Weighted Anderson clusters for a spin-(½, 1, ½, 1) Heisenberg strip with four sites and three squares per cell

Each cell n ∈ ℤ has spins aₙ, bₙ, cₙ and dₙ of lengths ½, 1, ½ and 1 (ħ = 1), and

H = Σₙ [aₙ·bₙ + aₙ·dₙ + bₙ·aₙ₊₁ + dₙ·aₙ₊₁ + 0.5 (bₙ·cₙ + cₙ·dₙ)].

Bound the ground-state energy per cell, e, by sharing each coupling among its copies in a finite cluster, equally and then optimally.

Gaps and percentage ranges come from the printed, rounded bounds, and the ranges are rounded outwards (lower ends down, upper ends up).

If the translates of K add up to H, then e is at least K's lowest level. All bounds are verified and rounded outwards. On the consecutive sites a₁, b₁, c₁, d₁, a₂, b₂, c₂ (written a₁…c₂), equal shares give

K = (1/2) (a₁·b₁ + a₂·b₂ + c₁·d₁) + a₁·d₁ + b₁·a₂ + d₁·a₂ + (1/4) (b₁·c₁ + b₂·c₂).

The lowest sectors of K begin at −3.339 for total spin 0 (13 multiplets), −3.60801 for 1 (30), −3.261 for 2 (29) and −2.498 for 3 (17). So e ≥ −3.609.

The lowest multiplet has ⟨a₁·b₁⟩ = −0.62 and ⟨a₂·b₂⟩ = −0.42; ⟨b₁·c₁⟩ = −0.69 and ⟨b₂·c₂⟩ = −0.96. To first order, moving part of a positive coupling to a copy with a higher mean raises the level. Optimizing and rounding gives

K = 0.25 a₁·b₁ + 0.75 a₂·b₂ + a₁·d₁ + b₁·a₂ + d₁·a₂ + 0.5 b₁·c₁ + 0.5 c₁·d₁.

The lowest sectors of K begin at −3.132 for total spin 0, −3.552 for 1, −3.552 for 2 and −2.577 for 3. So e ≥ −3.552. These shares leave c₂ out altogether. This cluster's −3.550 in the table below uses the shares before rounding.

Matrix-product states of bond dimension χ give e ≤ −2.916 (χ = 2), −3.123 (χ = 4) and −3.150 (χ = 8 to 48). For 10 of the 19 clusters tried, picked by their results, the table has the lower bound with equal shares, that level's total spin, and the bound with optimized shares. A gap is the distance to −3.150 as a fraction of |e| ≈ 3.150.

cluster | spins | states | equal shares | total spin | gap | optimized | gap | time
a₁…a₂ | 5 | 72 | −3.75 | ½ | 19% | −3.75 | 19% | 0.02 s
a₁…b₂ | 6 | 216 | −3.564 | 3/2 | 13% | −3.550 | 13% | 0.04 s
a₁…c₂ | 7 | 432 | −3.609 | 1 | 15% | −3.550 | 13% | 0.05 s
c₁…a₃ | 7 | 432 | −3.609 | 1 | 15% | −3.550 | 13% | 0.05 s
b₁…d₂ | 7 | 648 | −3.196 | 5/2 | 1.5% | −3.196 | 1.5% | 0.03 s
d₁…b₃ | 7 | 648 | −3.443 | 5/2 | 9.3% | −3.442 | 9.3% | 0.05 s
a₁…d₂ | 8 | 1296 | −3.342 | 2 | 6.1% | −3.196 | 1.5% | 0.2 s
b₁…b₃ | 9 | 3888 | −3.279 | 3 | 4.1% | −3.194 | 1.4% | 0.4 s
a₁…b₃ | 10 | 7776 | −3.345 | 5/2 | 6.2% | −3.194 | 1.4% | 1 s
a₁…c₃ | 11 | 15552 | −3.370 | 2 | 7.0% | −3.194 | 1.4% | 4 s

So −3.194 ≤ e ≤ −3.150. The lower bound comes from the row a₁…c₃, whose shares are listed below. The cluster a₁…c₂, which cuts b₀·a₁, d₀·a₁ on the left and a₂·d₂, b₂·a₃, c₂·d₂ on the right, leaves an optimized gap of 0.400, which is 8.7 times the 0.046 of b₁…d₂, which cuts a₁·b₁, a₁·d₁ on the left and b₂·a₃, d₂·a₃ on the right. On a₁…d₂ optimizing gains 0.146. With the rest kept equal, reweighting aₙ·bₙ and aₙ·dₙ alone recovers over 99.9% of the unrounded gain; bₙ·cₙ and cₙ·dₙ alone, 0.7% (separate gains need not add up).

On a₁…c₃, the rounded shares below, listed from left to right, prove e ≥ −3.194. At the optimum, some state of the lowest level gives all copies of a term one mean. The means are uncertified.

term | copies' means at equal shares | new shares | common mean at the optimum | trial state
aₙ·bₙ | −0.66, −0.52, −0.52 | 0.01, 0.95, 0.04 | −0.616 | −0.606
aₙ·dₙ | −0.81, −0.60 | 0.01, 0.99 | −0.625 | −0.606
bₙ·aₙ₊₁ | −0.65, −0.72 | 0.95, 0.05 | −0.614 | −0.606
dₙ·aₙ₊₁ | −0.60, −0.68 | 0.94, 0.06 | −0.613 | −0.606
bₙ·cₙ | −0.70, −0.68, −0.95 | 0.24, 0.26, 0 | −0.727 | −0.725
cₙ·dₙ | −0.77, −0.77 | 0.23, 0.27 | −0.725 | −0.725

The classical energy is −2.5, so fluctuations deepen it by 26.0 to 27.8%. Linear spin-wave theory gives −3.1268, above [−3.194, −3.150].

With coupling J on bₙ·cₙ and cₙ·dₙ, the cluster a₁…c₂ has these rounded best shares. The upper bounds use χ ≤ 16.

J | equal-share bound | shares of aₙ·bₙ | bₙ·cₙ | e ≥ | e ≤
0.25 | −3.212 | 0.35, 0.65 | 0.25, 0 | −3.186 | −2.794
0.75 | −4.014 | 0.25, 0.75 | 0.75, 0 | −3.919 | −3.516
1 | −4.424 | 0.25, 0.75 | 1, 0 | −4.288 | −3.885
1.5 | −5.249 | 0.25, 0.75 | 1.5, 0 | −5.029 | −4.629